The ground-state spin of Cr₈ as a triply bridged double cubane

All 8 sites are Cr³⁺ (s = 3/2). H = Σ J Sᵢ·Sⱼ over 15 bonds (model values, cm⁻¹):
J = 12 on 1–2, 1–3, 1–4, 5–8, 6–8, 7–8
J = 10 on 2–7, 3–6, 4–5
J = 8 on 2–3, 2–4, 3–4, 5–6, 5–7, 6–7
Without diagonalizing, which total spin from 0 to 12 has the least energy E(S)? M is the total Sᶻ.

Bounds are rounded outwards (lower ones down, upper ones up). Differences and the percentage come from the printed bounds.

Lieb–Mattis fails on the loop 1–2–3–1, with its 3 antiferromagnetic bonds. A best collinear state turns 2, 3, 5, 8 down and frustrates 1–4, 2–3, 5–8, 6–7, for an energy −337.5 + 2×90 = −157.5 and |M| = 0.

S(A) sums the spins on the sites A, and a ⊗ b → c gives the sizes of two spins and of their sum. In a coupled state Sᵢ acts as gᵢS(A) (projection theorem), with g = 1 at first. Joining A to B adds the energy K times the product S(A)·S(B), where K = Σ J gᵢgⱼ over the bonds between them:
  Align S(1,5) to 3: g = 1/2.
  Align S(3,7) to 3: g = 1/2.
  S(1,5) with S₄, 3 ⊗ 3/2 → 3/2: product (3.75 − 12 − 3.75)/2 = −6, K = 12×(1/2) + 10×(1/2) = 11, energy −66; g scales by (12 − 6)/3.75 = 8/5 and −3/5.
  S₂ with S(3,7), 3/2 ⊗ 3 → 3/2: product (3.75 − 3.75 − 12)/2 = −6, K = 8×(1/2) + 10×(1/2) = 9, energy −54; g scales by (3.75 − 6)/3.75 = −3/5 and 8/5.
  S(1,4,5) with S₆, 3/2 ⊗ 3/2 → 3: product (12 − 3.75 − 3.75)/2 = 2.25, K = 8×(4/5) = 6.4, energy 14.4; g scales by 1/2 and 1/2.
  S(2,3,7) with S₈, 3/2 ⊗ 3/2 → 3: product (12 − 3.75 − 3.75)/2 = 2.25, K = 12×(4/5) = 9.6, energy 21.6; g scales by 1/2 and 1/2.
  S(1,4,5,6) with S(2,3,7,8), 3 ⊗ 3 → 0: product (0 − 12 − 12)/2 = −12, K = 10.52, energy −126.24.
So min E ≤ −66 − 54 + 14.4 + 21.6 − 126.24 = −210.24, with S = 0. A matrix-product state certifies E(0) ≤ −228.09. Any sector with a lower bound above that is out.

Split H − 38M into solvable pieces, whose minima add up to a lower bound. M′ is a piece's own M:
  10 S₂·S₇ − 10M′ is least at 3/2 ⊗ 3/2 → 0: 10×(−3.75) − 10×0 = −37.5; likewise S₃·S₆ and S₄·S₅
  2 S(1,2,3)² − 10M′ is least at spin 3/2: 2×3.75 − 10×(3/2) = −7.5; likewise S(1,2,4)², S(1,3,4)², S(5,6,8)², S(5,7,8)² and S(6,7,8)²
  2 S(1,2,3,4)² − 8M′ is least at spin 1: 2×2 − 8×1 = −4; likewise S(5,6,7,8)²
Bonds in several pieces get their full J: 3×4 = 12 on 1–2; 2×4 = 8 on 2–3 (and bonds equivalent by symmetry). The pieces' fields total 3×10 + 8 = 38 on every site. Subtract the squares' s(s+1) terms, 195. The sum is −3×37.5 − 6×7.5 − 2×4 − 195 = −360.5, so at M = S, E(S) ≥ −360.5 + 38S. That reaches −228.09 at S ≈ 3.48, and excludes S ≥ 4.

A moment bound minimizes ⟨H⟩ requiring only ⟨O†O⟩ ≥ 0 for spin polynomials O of a given degree (at degree 3, scalars and vectors on connected sites), and that S² acts as S(S+1) in the moments used. Optimality adds two facts about a sector's lowest state: ⟨[H, Sᵢ·Sⱼ×Sₖ]⟩ = 0, and ⟨[O, [H, O]]⟩ ≥ 0 for O = Σ c Sᵢ·Sⱼ. Certified bounds on E(S) (costs are for S = 0), with a dash where one wasn't run:
S | multiplets | degree 1 (6 moments, <0.1 s) ≥ | degree 2 (59, <0.1 s) ≥ | + optimality (59, <0.1 s) ≥ | + degree 3 (305, 0.9 s) ≥ | trial ≤
0 | 364 | −270.01 | −233.26 | −232.36 | −229.13 | −228.09
1 | 1000 | −263.08 | −225.98 | −225.10 | −222.33 | −220.54
2 | 1400 | −249.24 | −211.40 | – | – | –
3 | 1505 | −228.47 | −189.55 | – | – | –
The spins not listed are already excluded.

Degree 1 removes none; degree 2 removes S = 1, 2 and 3. E(0) is enclosed to 1.04 cm⁻¹ (0.46% of 228.09). So the ground state has S = 0, as the collinear state suggests. The lowest level of another spin lies between −222.33 + 228.09 = 5.76 and −220.54 + 229.13 = 8.59 cm⁻¹ higher.

Uncertified, symmetrized ⟨Sᵢ·Sⱼ⟩ at S = 0 in the last relaxation (trial state in brackets), for one bond of each symmetry class: −1.66 (−1.64) on 1–2, −0.34 (−0.32) on 2–3, −3.13 (−3.15) on 2–7.